Heat-bath dynamics of the paths of a 3-state Markov chain

A doubly infinite sequence of the letters a, b, c is a stationary Markov chain, whose transition matrix is [[2,3,0], [2,1,2], [0,4,1]]/5. At rate 1 each site is redrawn given all the others. Bound the generator's gap Δ in equilibrium.

All bounds are rounded outwards (lower ones down, upper ones up). The percentage width comes from the printed bounds, as does the percentage after “at least”, which is rounded down.

Minus the generator is H = Σhᵢ, with projectors hᵢ = 1 − (conditional average over site i). In each context, with a dot for that site, the odds of a:b:c are
2:3:0 in a·a
2:1:0 in a·b b·a
6:1:8 in b·b
0:1:1 in b·c c·b
0:8:1 in c·c
Elsewhere its value is forced.
The moves connect all fillings of 2 or more sites, so only constants are invariant.

Path coupling gives Δ ≥ κ if a one-site difference between two copies always heals faster, by κ, than it spreads. The same update rule extends to forbidden configurations, so the copies may pass through those. The difference heals at rate 1, and spreads at the total variation by which it shifts a neighbour's law. When the site beyond is a, b, c, that is:
difference | either side | worst total
a/b | 4/15, 8/15, 1/2 | 16/15
a/c | 2/5, 2/3, 1/9 | 4/3
b/c | 2/3, 13/30, 7/18 | 4/3
So κ = 1 − 4/3 = −1/3, which fails.

H² is H plus anticommutators, and only nearby ones can be negative. They obey {hᵢ,hⱼ} ≥ −c(hᵢ + hⱼ), with c the largest canonical correlation below 1 between the two sites, given the rest. The leading cases, one for each nonzero value:
context | joint weights | c²
a··a | [[4,6,0], [6,3,0], [0,0,0]] | 24²/(10·9·10·9) = 16/225
a··b | [[4,2,0], [6,1,8], [0,0,0]] | 64/225
a··c | [[0,2,0], [0,1,1], [0,0,0]] | 2²/(2·2·3·1) = 1/3
b··b | [[12,6,0], [6,1,8], [0,8,8]] | 8100x² − 4041x + 400 = 0, x = 0.363
b··c | [[0,6,0], [0,1,1], [0,8,1]] | 23/108
c··c | [[0,0,0], [0,8,8], [0,8,1]] | 56²/(16·9·16·9) = 49/324
So c ≤ 0.603: H² ≥ (1 − 2c)H has coefficient −0.206 and fails.

The transfer matrix on a, b, c is [[2,3,0], [2,1,2], [0,4,1]]/5. From (x − 1)(25x² + 5x − 4) = 0 its top eigenvalue is 1, with left vector (4, 6, 3) and right (1, 1, 1). So P(aa) = 8/65, P(ab) = 12/65, P(ba) = 12/65, P(bb) = 6/65, P(bc) = 12/65, P(cb) = 12/65, P(cc) = 3/65.

Upper bounds. A test function Σₓe^(ikx)uₓ gives Δ ≤ f/S, its Dirichlet form over its variance, per site. Below, [w] is 1 where the string w occurs and 0 elsewhere. For u = [b] at k = π, f sums probability × rate × |change|² over one direction of each move that contributes: a(b→a)a 24/325 × 2/5 × 1; a(b→a)b 12/325 × 2/3 × 1; b(b→a)a 12/325 × 2/3 × 1; b(b→a)b 6/325 × 2/5 × 1; b(c→b)b 48/325 × 1/15 × 1; b(c→b)c 12/325 × 1/2 × 1; c(c→b)b 12/325 × 1/2 × 1; c(c→b)c 3/325 × 8/9 × 1. S is the Fourier sum of the covariances at all distances, and both come from unrounded values. The best few distinct bounds from each length of string, with k the best multiple of π/2 or π/3 for each u:
u | mean | covariance at distance 0, 1, … | k | S | f | Δ ≤
[b] | 6/13 | 42/169, −102/845, 54/845 | π | 3/4 | 688/4875 | 0.189
[a] − [b] | −2/13 | 126/169, −30/169, 654/4225 | π | 87/52 | 172/375 | 0.275
[a] − [c] | 1/13 | 90/169, 138/845, 222/4225 | 0 | 2220/2197 | 368/975 | 0.374
[b] − [c] | 3/13 | 108/169, −48/169, 672/4225 | π | 24/13 | 356/975 | 89/450
[ab] | 12/65 | 636/4225, −144/4225, 216/21125 | π | 87/325 | 316/1625 | 316/435
[bc] | 12/65 | 636/4225, −144/4225, 528/21125 | π | 102/325 | 736/4875 | 368/765
[abc] | 24/325 | 0.0684, −0.00545, −0.00545 | π | 672/8125 | 164/3125 | 533/840
[bcb] | 48/325 | 0.126, −0.0218, 0.0254 | π | 2208/8125 | 992/8125 | 31/69
Optimizing u on 2, 3, 4, 5, 6 sites (4, 10, 24, 58, 140 parameters, 0.1 s) gives Δ ≤ 0.1811, 0.17694, 0.17678, 0.17676, 0.17676 at k = π.

Lower bounds. Let εₘ be the least nonzero level of m consecutive terms with the worst fixed boundary. Terms more than 1 apart commute, so their products are ≥ 0, and ‖h‖ ≤ 1. Squaring the block and adding its translates, as Knabe did, then gives Δ ≥ (mεₘ − 1)/(m − 1). Gosset and Mozgunov's weights j(m + 1 − j) on the terms give (28/27)(ε₆ − 3/28) at m = 6. A semidefinite program also finds a γ for which H² − γH splits into positive m-term pieces and positive distant products, so Δ ≥ γ.
m | largest matrix | εₘ ≥ | that boundary | Knabe | Gosset–Mozgunov | unknowns in the program | γ | seconds
2 | 7 | 0.3977 | b…b | none | none | 9 | fails (≈ −0.18) | 0.03
3 | 17 | 0.3513 | a…a | 0.0269 | 0.0712 | 79 | 0.161 | 0.08
4 | 41 | 0.3001 | a…c | 0.0668 | 0.119 | 528 | 0.1756 | 0.3
5 | 99 | 0.2687 | a…c | 0.0858 | 0.137 | 3244 | 0.17636 | 8
6 | 239 | 0.2472 | a…c | 0.0966 | 0.145 | – | not run | 0.1

So 0.17636 ≤ Δ ≤ 0.17676, a width of 0.23% of the upper bound. The level ε₆ exceeds Δ by at least 39%.